Ground-state bootstrap of three planar rotors with gear-like coupling

The angles φⱼ have period 2π, and nⱼ = −i ∂/∂φⱼ has no cut-off. H = 0.5n₁² + 2n₂² + n₃² + V, with
  V = 2 cos φ₁ − cos φ₂ − 4 cos φ₃ − 4 cos(φ₁ + φ₂) − 4 cos(2φ₁ + φ₃).
Bound the ground energy E₀ on both sides.

Bounds, including derived ones, are rounded outwards (lower ones down, upper ones up). Gaps and growth factors come from the printed numbers.

The ground state is invariant under (φ₁, φ₂, φ₃) → (−φ₁, −φ₂, −φ₃). For an angle θ, write i[H, θ] = 2κm with [θ, m] = i, and V′ = i[m, V]. The stationarity of m sin tθ is the recursion 2κt⟨m cos tθ m⟩ = ⟨V′ sin tθ⟩ − ½κt³⟨cos tθ⟩. For instance, at t = 1:
  θ = 2φ₁ + φ₃: κ = 3, m = (n₁ + n₃)/3, V′ = (−2 sin φ₁ + 4 sin φ₃ + 4 sin(φ₁ + φ₂) + 12 sin(2φ₁ + φ₃))/3
    ⟨m cos θ m⟩ = (12 + 4⟨cos 2φ₁⟩ − 2⟨cos(φ₁ + φ₃)⟩ − 9⟨cos(2φ₁ + φ₃)⟩ + 4⟨cos(φ₁ − φ₂ + φ₃)⟩ + 2⟨cos(3φ₁ + φ₃)⟩ − 4⟨cos(2φ₁ + 2φ₃)⟩ − 4⟨cos(3φ₁ + φ₂ + φ₃)⟩ − 12⟨cos(4φ₁ + 2φ₃)⟩)/36
  θ = φ₁ + φ₂: κ = 2.5, m = 0.2n₁ + 0.8n₂, V′ = −0.4 sin φ₁ + 0.8 sin φ₂ + 4 sin(φ₁ + φ₂) + 1.6 sin(2φ₁ + φ₃)
    ⟨m cos θ m⟩ = 0.4 + 0.08⟨cos φ₁⟩ − 0.04⟨cos φ₂⟩ − 0.25⟨cos(φ₁ + φ₂)⟩ + 0.04⟨cos(2φ₁ + φ₂)⟩ − 0.08⟨cos(φ₁ + 2φ₂)⟩ + 0.16⟨cos(φ₁ − φ₂ + φ₃)⟩ − 0.4⟨cos(2φ₁ + 2φ₂)⟩ − 0.16⟨cos(3φ₁ + φ₂ + φ₃)⟩

For a real periodic F, H is the local energy ε = (H exp F)/exp F plus a positive form in the operators ∂ⱼ − ∂ⱼF. Take
  F = −1.7 cos φ₁ − 0.1 cos φ₂ + 1.2 cos φ₃ + 0.5 cos(φ₁ + φ₂) + 0.5 cos(2φ₁ + φ₃)
  ∂₁F = 1.7 sin φ₁ − 0.5 sin(φ₁ + φ₂) − sin(2φ₁ + φ₃)
  ∂₂F = 0.1 sin φ₂ − 0.5 sin(φ₁ + φ₂)
  ∂₃F = −1.2 sin φ₃ − 0.5 sin(2φ₁ + φ₃)
  ε = −2.14 + 1.25 cos φ₁ − 0.775 cos φ₂ − 2.8 cos φ₃ + 0.1225 cos 2φ₁ − 2.75 cos(φ₁ + φ₂) + 0.85 cos(φ₁ + φ₃) + 0.01 cos 2φ₂ + 0.72 cos 2φ₃ − 0.425 cos(2φ₁ + φ₂) − 2.5 cos(2φ₁ + φ₃) − 0.1 cos(φ₁ + 2φ₂) − 0.25 cos(φ₁ − φ₂ + φ₃) − 0.85 cos(3φ₁ + φ₃) + 0.3125 cos(2φ₁ + 2φ₂) + 0.6 cos(2φ₁ + 2φ₃) + 0.25 cos(3φ₁ + φ₂ + φ₃) + 0.375 cos(4φ₁ + 2φ₃)
A sum of squares proves ε ≥ −8.6, so E₀ ≥ −8.6.

At level L, an operator O combines products of up to L of V's exponentials, and of up to L − 1 with one nⱼ. Every state has ⟨O†O⟩ ≥ 0, and the ground state is stationary and has ⟨O†[H, O]⟩ ≥ 0 too. The least and greatest ⟨H⟩ that they allow bound E₀, by exactly checked semidefinite duals. The gap is from the lower bound to the best trial energy, relative to the zero-point energy, E₀ − min V ≈ 5.27.

L | operators | lower, from ⟨O†O⟩ alone | lower | upper | gap | seconds
1 | 14 | −8.19 | −8.10 | none | 0.069 | 0.1
2 | 84 | −7.765 | −7.7378 | −4.65 | 5.7×10⁻⁴ | 25

Trial states give E₀ ≤ −7.42 (a product state) and E₀ ≤ −7.7348 (all |nⱼ| ≤ 9). With constraints left out at level 2:

restriction | lower | distance from the best trial energy grows by
no exponential multiplies an nⱼ | −7.804 | ×23
only multiples of one term's angle | −7.7417 | ×2.3
no new operator uses φ₂ | −7.7428 | ×2.7

The constraints bound other means too. The last two columns are uncertified.

mean of | certified at level 2, with ⟨H⟩ ≤ the trial energy | an optimum of ⟨O†O⟩ ≥ 0 at level 1 | product state
cos(φ₁ + φ₂) | [0.666, 0.689] | 0.70 | 0.64
cos(2φ₁ + φ₃) | [0.7142, 0.7166] | 0.74 | 0.67
cos φ₁ | [−0.9191, −0.9146] | −0.79 | −0.94
cos φ₂ | [−0.665, −0.641] | −0.56 | −0.68

The mean of −cos φ₂ is provably positive, so that term is frustrated. O = −sin φ₁ + 0.3 sin φ₂ − 0.4 sin φ₃ − 0.1 sin(φ₁ + φ₂) − 0.1 sin(2φ₁ + φ₃) has zero mean, ⟨O[H, O]⟩ ≤ 0.622 and ⟨O²⟩ ≥ 0.321, so E₁ − E₀ ≤ 1.938 (diagonalization gives 1.813). The harmonic approximation min V + ½Σω, with min V ≈ −13 and ω ≈ 1.94, 3.67, 5.72, gives −7.335, which is provably too high.